48 particles with the Coulomb repulsion 1/r in a periodic 2D cell

48 identical classical particles lie in a periodic cell of area 48, which is a 1 : √3 rectangle. They and their images interact by v(r) = 1/r, in a uniform neutralizing background. Enclose e₀, the least value of the energy per particle e.

Bounds, including those on the frustration, are rounded outwards (lower ones down, upper ones up) after allowing for numerical error, which can move even a round value. Gaps come from the printed bounds.

The edges are 5.264, 9.118, and the wave exp(2πik·x) with indices (n₁ n₂) has k² = q/83.138, where q = 3n₁² + n₂². Take Ewald's split v = s + w with s = erfc(√π r)/r, and let a hat denote the Fourier transform. Then e = b + ½ Σ s(r) + ½ Σ m ŵ(k). The first sum is over a particle's partners and images, averaged over particles, and the second over k ≠ 0, with m = |Σ exp(2πik·x)|²/2304. The constant is b = [−ŝ(0) − w(0)]/2 = −2. Both sums are nonnegative, so e₀ ≥ −2.0001.

A Bravais lattice fits if its reciprocal basis has integer indices with determinant ±48. The best found are:
basis | q | first three r (partners) | ½ Σ s | ½ Σ m ŵ | e, at most
(3 8) (3 −8) | 91, 91 | 1.046 (4), 1.14 (2), 1.755 (2) | 0.02045 | 0.02045 | −1.95910
(4 −6) (2 9) | 84, 93 | 1.005 (2), 1.058 (2), 1.186 (2) | 0.0217701 | 0.0217701 | −1.95645
(5 2) (1 10) | 79, 103 | 0.975 (2), 1.113 (2), 1.161 (2) | 0.02279 | 0.02279 | −1.95442
(5 −1) (3 9) | 76, 108 | 0.956 (2), 1.14 (2), 1.161 (2) | 0.024192 | 0.024192 | −1.95161
None of 304 numerical descents beats the first.

Following Delsarte and Yudin, move a function g(x) = Σ g_k cos(2πk·x)/48 from the first sum to the second. Both stay nonnegative if g lies below s summed over images and g_k ≥ −ŵ(k), and the bound rises by [g₀ − g(0)]/2. Linear programs find g, and Taylor bounds on boxes prove the inequality. Gaps are relative to the 0.0409 between b and the upper bound. Unused waves have g_k = 0, so their ½ Σ m ŵ is dropped, which is listed for the best trial on the same scale. The relaxed (dual) optimum can give an unused wave an impossible m ≤ −0.002, and the first with k² < 5.5 is named.
q up to | waves | lower bound | gap | dropped | violated | seconds
27 | 44 | −1.9978 | 95% | 50% | m(1 5) = −0.32 | 0.2
52 | 102 | −1.9847 | 63% | 50% | m(4 3) = −0.42 | 0.5
93 | 172 | −1.9789 | 48% | 9.2% | m(5 6) = −0.034 | 1.7
183 | 332 | −1.96050 | 3.4% | under 0.1% | m(6 9) = −0.17 | 0.9
279 | 510 | −1.95995 | 2.1% | under 0.1% | m(7 12) = −0.16 | 2.8
417 | 758 | −1.95991 | 2.0% | under 0.1% | m(3 20) = −0.079 | 5.6
So −1.95991 ≤ e₀ ≤ −1.95910.

Some waves of the best certificate, with m averaged over those related by symmetry (uncertified; 0 means zero within the solvers' tolerance):
indices | number | q | k | ŵ | ŵ + g_k | m, relaxed | m, trial
(0 1) | 2 | 1 | 0.110 | 7.14 | 7.16 | 0 | 0
(1 0) | 2 | 3 | 0.190 | 3.34 | 3.35 | 0 | 0
(0 2) | 2 | 4 | 0.219 | 2.66 | 2.67 | 0 | 0
(5 0) | 2 | 75 | 0.950 | 0.0182 | 0.00051 | 0 | 0
(2 8) | 4 | 76 | 0.956 | 0.0173 | 0.0023 | 0 | 0
(3 7) | 4 | 76 | 0.956 | 0.0173 | 0.0022 | 0 | 0
(5 1) | 4 | 76 | 0.956 | 0.0173 | 0.00036 | 0 | 0
(5 2) | 4 | 79 | 0.975 | 0.0149 | 0.00013 | 0 | 0
(0 9) | 2 | 81 | 0.987 | 0.0135 | 0 | 0.048 | 0
(1 9) | 4 | 84 | 1.005 | 0.0117 | 0.00014 | 0 | 0
(4 6) | 4 | 84 | 1.005 | 0.0117 | 0 | 0.036 | 0
(5 3) | 4 | 84 | 1.005 | 0.0117 | 0 | 0.052 | 0
(3 8) | 4 | 91 | 1.046 | 0.00834 | 0 | 0.11 | 1
(5 4) | 4 | 91 | 1.046 | 0.00834 | 0 | 0.23 | 0
(2 9) | 4 | 93 | 1.058 | 0.00759 | 0 | 0.11 | 0
(4 7) | 4 | 97 | 1.080 | 0.00628 | 0 | 0.16 | 0
(0 10) | 2 | 100 | 1.097 | 0.00545 | 0 | 0.46 | 0
(5 5) | 4 | 100 | 1.097 | 0.00545 | 0 | 0.34 | 0
(1 10) | 4 | 103 | 1.113 | 0.00474 | 0 | 0.10 | 0
(3 9) | 4 | 108 | 1.140 | 0.00375 | 0.00071 | 0 | 0
(0 16) | 2 | 256 | 1.755 | 6.21×10⁻⁶ | 5.0×10⁻⁵ | 0 | 1
Over all waves, and from unrounded values, the trial's ½ Σ (ŵ + g_k) m is 11% of the gap, with 6% from (0 16), and its pairs' s − g is the rest.

The infinite triangular crystal has e = −1.960516. This cell provably frustrates it, by between 0.00060 and 0.0015 per particle.